A two-dimensional acceptor with heavy–light hole mixing

In effective atomic units H = ½p² + 0.25[(p_x² − p_y²)σ_x + 2p_xp_yσ_y] − 2σ_z − 1/r, with Pauli matrices σ for the two hole subbands. Enclose E, the second level with F_z = L_z + σ_z = 1, in the 2D continuum.

Bounds are rounded outwards (lower ones down, upper ones up), and each ε up to which W ≥ 0 is proved is rounded down. Gaps and percentages come from the printed numbers.

The bands' inverse masses are 0.5 and 1.5. At p = 0 the states σ_z = 1, −1 have energies −2 and 2, so the lowest edge is E₀ = −2. The kinetic energy is ½p·Gp for a 4×4 matrix G, whose symmetric choice has eigenvalues 0, 1 (×2) and 2. The momenta commute, so ½iε_abσ_z can be added to G_ab for free, which makes them 0.5 (×3) and 2.5.

The kinetic energy is at least 0.25p², and the sector's second Coulomb level has n = 3/2, so E ≥ −1/(2·0.5·1.5²) − 2 ≥ −2.4445.

To prove E ≥ ε, show that H − ε has at most one negative eigenvalue. For a share t of the kinetic energy, write H − ε = [t(p² + λ²)/2 − 1/r] + W. The bracket is diagonal in the Sturmians, which are Coulomb functions with the common exponent λ and ⟨1/r⟩ = 1. Its entries are tλn − 1, with n = radial nodes + |m| + ½, so only the first few are negative. W is a sum of squares ‖Xψ‖². Projecting each Xψ on a few Sturmians can only lower it, and leaves a finite matrix (Bazley–Fox).

Take t = 0.49, λ = 1.2 and ε = −2.3529, so that W = ½p·(G − 0.49)p + diag(0.0001, 4.0001). Drop the last term, which is positive. Let c₁ to c₁₀ be ψ's coefficients on (n, m, spin) = (1/2, 0, ↑), (3/2, 0, ↑), (5/2, 0, ↑), (5/2, 2, ↓), (7/2, 0, ↑), (7/2, 2, ↓), (9/2, 0, ↑), (9/2, 2, ↓), (11/2, 0, ↑), (11/2, 2, ↓). The bracket is nonnegative on all others, and on these it gives
  −0.706c₁² − 0.118c₂² + 0.47c₃² + 0.47c₄² + 1.058c₅² + 1.058c₆² + 1.646c₇² + 1.646c₈² + 2.234c₉² + 2.234c₁₀².
Projected on n ≤ 9/2, the term in p·(G − t)p adds
  0.1428(c₁ + (6/7)c₂ − (5/14)c₃ − 2.144c₄ − (1/2)c₅ − 1.342c₆ − (9/14)c₇ − 0.9965c₈ − (5/14)c₉ − 0.5074c₁₀)²
  + 0.2623(c₂ + (3/4)c₃ + (25√6/204)c₄ − (7/12)c₅ − 1.566c₆ − (3/4)c₇ − (25√10/68)c₈ − (5/12)c₉ − 0.5920c₁₀)²
  + 0.3443(c₃ + (25√6/153)c₄ + (5/9)c₅ + 0.2983c₆ − c₇ − (25√10/51)c₈ − (5/9)c₉ − 0.7893c₁₀)²
  + 0.02944(c₄ + 0.4228c₆ − 0.06343c₈ − 0.03230c₁₀)²
  + 0.3400(c₅ + (5√30/51)c₆ − c₉ − (5√210/51)c₁₀)²
  + 0.03370(c₆ + 0.4607c₈ − 0.07639c₁₀)²
  + 0.03318(c₈ + (√21/7)c₁₀)²
  + 0.01776(c₁₀)².
The sum has the diagonal −0.563, 0.249, 0.980, 1.23, 1.63, 2.13, 2.20, 3.01, 2.74, 3.30. Eliminating c₁₀ down to c₁ gives the pivots 3.30, 2.58, 2.82, 1.93, 2.01, 1.37, 1.17, 0.686, 0.031, −0.687. With only one negative pivot, E ≥ −2.3529.

Now every square is projected on n ≤ N + 1. The upper bound is Rayleigh–Ritz's on n ≤ N, with its own λ, and both are checked in interval arithmetic.
N | functions | λ | t | lower | upper | gap/binding | seconds, given λ
3/2 | 2 | 1.2 | 0.49 | −2.36 | −2.222 | 0.55 | 0.03
5/2 | 4 | 1.1 | 0.49 | −2.326 | −2.222 | 0.41 | 0.03
9/2 | 8 | 1.1 | 0.46 | −2.286 | −2.240 | 0.18 | 0.02
13/2 | 12 | 1.1 | 0.44 | −2.271 | −2.2489 | 0.087 | 0.02
19/2 | 18 | 1.1 | 0.43 | −2.2618 | −2.2520 | 0.039 | 0.03
27/2 | 26 | 1.1 | 0.42 | −2.2578 | −2.25275 | 0.020 | 0.03
39/2 | 38 | 1.1 | 0.42 | −2.2554 | −2.25298 | 0.0096 | 0.04
55/2 | 54 | 1.1 | 0.42 | −2.2543 | −2.25305 | 0.0049 | 0.04
79/2 | 78 | 1.1 | 0.41 | −2.25370 | −2.25307 | 0.0025 | 0.04
111/2 | 110 | 1.1 | 0.41 | −2.25340 | −2.25308 | 0.0013 | 0.07
159/2 | 158 | 1.1 | 0.41 | −2.25325 | −2.25308 | 6.7e-4 | 0.1
The binding energy obeys 0.25308 ≤ E₀ − E ≤ 0.25325, and relative gaps use its lower end. The earlier lower bounds fall short of the best upper one by 76% (heaviest mass) and 39% (the worked projection).

At N = 159/2 and λ = 1.1, a small t leaves more Sturmians with tλn < 1, and a large t makes W ≥ 0 fail sooner:
t | 1/(tλ) | W ≥ 0 is proved up to ε = | lower
0.04 | 22.7 | −2.0242 | −2.2602
0.1 | 9.09 | −2.0605 | −2.2546
0.2 | 4.55 | −2.1210 | −2.25364
0.41 | 2.22 | −2.2481 | −2.25325
0.45 | 2.02 | −2.2723 | −2.2723

The best Ritz function's moments (uncertified) are ⟨1/r⟩ ≈ 0.541, ⟨r⟩ ≈ 3.05, ⟨p²⟩ ≈ 0.712 and ⟨σ_z⟩ ≈ 0.991. The weights of abs(m) = 0 and 2 are 0.9956 and 0.0044.

Other levels, bounded the same way:
sector | level | lower | upper | level − E ≥ | ≤
F_z = 0 | 1 | −2.23139 | −2.23138 | 0.02169 | 0.02187
F_z = 2 | 1 | −2.22999 | −2.22997 | 0.02309 | 0.02328
F_z = −1 | 1 | −2.08196 | −2.08193 | 0.17112 | 0.17132
F_z = 1 | 1 | −4.35376 | −4.35345 | −2.10068 | −2.10020

Varying the coefficient of −σ_z:
coefficient of −σ_z | E₀ | binding at least | at most
0 | 0 | 0.31175 | 0.31187
1 | −1 | 0.26613 | 0.26626
2 | −2 | 0.25308 | 0.25325
4 | −4 | 0.24243 | 0.24255
8 | −8 | 0.23479 | 0.23492